An electron in a hard sphere with a magnetic field

In atomic units and without spin, H = ½(p + A)², with A = 4(−y, x, 0), in the continuum ball r < 1, with ψ = 0 at its wall. Enclose E, the lowest level with L_z = −2 and even parity in z. Levels are counted within that sector.

Bounds are rounded outwards (lower ones and floors down, upper ones up). Gaps come from the printed numbers.

Split off U = 8(x² + y²), which is at least 0 in the ball. The rest, including 4L_z, separates, and local energies bound its first levels:
level | orbital | at least
1 | 3d | 8.60
2 | 5g | 25.47
3 | 4d | 33.35

Try f = r²(1 − r)Y(2, −2), where Y(ℓ, m) are normalized spherical harmonics with Condon–Shortley signs.
  (x² + y²)Y(2, −2) = r²[(6/7)Y(2, −2) − (2√3/21)Y(4, −2)], and ⟨r²⟩ = 28/55.
With ⟨½p²⟩ = 18, E ≤ 18 − 8 + 192/55 ≤ 13.50, and the variance is 150.1. Temple's bound E ≥ ⟨H⟩ − variance/(ρ − ⟨H⟩) needs a floor ρ under level 2 but above ⟨H⟩, and 25.47 is one.

To raise it, replace U by sU, so that every level rises with s. A floor ρ for one level then stays valid at larger s. There, each negative root of (H − ρ)v = μ(H − ρ)²v in a basis gives a floor ρ + 1/μ for one of the levels below (Lehmann). With 56 polynomials, and each s chosen beforehand from their Ritz values:
s | floor used | new floors, from level 1 | seconds, given the matrices
1 | 33.35 for level 3 | 11.53, 27.93 | 0.004
With ρ = 27.93 as the floor for level 2, the single function f gives E ≥ 13.491 − 150.1/14.44 ≥ 3. Four orthogonal functions, each normalized, do better:
function | row of H | row of H² | coefficient
r²(1 − r)Y(2, −2) | 13.491, 7.777, −0.715, 0 | 332.067, 825.903, −38.416, −21.381 | 100
r²(1 − r)(r − 7/10)Y(2, −2) | 7.777, 43.285, −0.444, −0.548 | 825.903, 3625.487, −53.684, −94.195 | −23
r⁴(1 − r)Y(4, −2) | −0.715, −0.444, 34.004, 18.289 | −38.416, −53.684, 2049.742, 4295.877 | 3
r⁴(1 − r)(r − 11/14)Y(4, −2) | 0, −0.548, 18.289, 84.136 | −21.381, −94.195, 4295.877, 15610.916 | −1
That mixture has ⟨H⟩ ≈ 121921.067/10539 ≈ 11.569, ⟨H²⟩ ≈ 1431984.177/10539 ≈ 135.875 and variance 2.03, so 11.44 ≤ E ≤ 11.57.

Lehmann's lower bound is Temple's for the best mixture. Here it and Ritz's upper bound use polynomials in r, x, y and z that vanish at the wall, and Δ ≈ 16.4 is the distance to level 2.
degree | functions | Lehmann from 25.47 | Lehmann from 27.93 | Ritz | gap/Δ | seconds, given the matrices
3 | 1 | 0 | 3 | 14 | 0.67 | 0.005
4 | 2 | 11.41 | 11.44 | 11.59 | 0.0091 | 0.004
5 | 4 | 11.42 | 11.44 | 11.57 | 0.0079 | 0.004
6 | 6 | 11.5354 | 11.5361 | 11.5378 | 1.0e-4 | 0.004
7 | 9 | 11.5365 | 11.53690 | 11.53765 | 4.6e-5 | 0.003
9 | 16 | 11.5375677 | 11.5375681 | 11.5375702 | 1.3e-7 | 0.004

The best function has ⟨x² + y²⟩ ≈ 0.356 (f has 0.436), and its largest weights are 0.9986 on Y(2, −2), 0.0013 on Y(4, −2) and 8.4e-7 on Y(6, −2) (uncertified).

Scaling the applied field:
factor | steps in s | level 2's floor before | after | lower | upper
0.1 | 0 | 32.67 | 32.67 | 15.8388 | 15.8389
0.3 | 0 | 31.07 | 31.07 | 14.4788 | 14.4789
0.7 | 0 | 27.87 | 27.87 | 12.4636 | 12.4637
1 | 1 | 25.47 | 27.93 | 11.5375 | 11.5376
1.3 | 1 | 23.07 | 27.16 | 11.0673 | 11.0674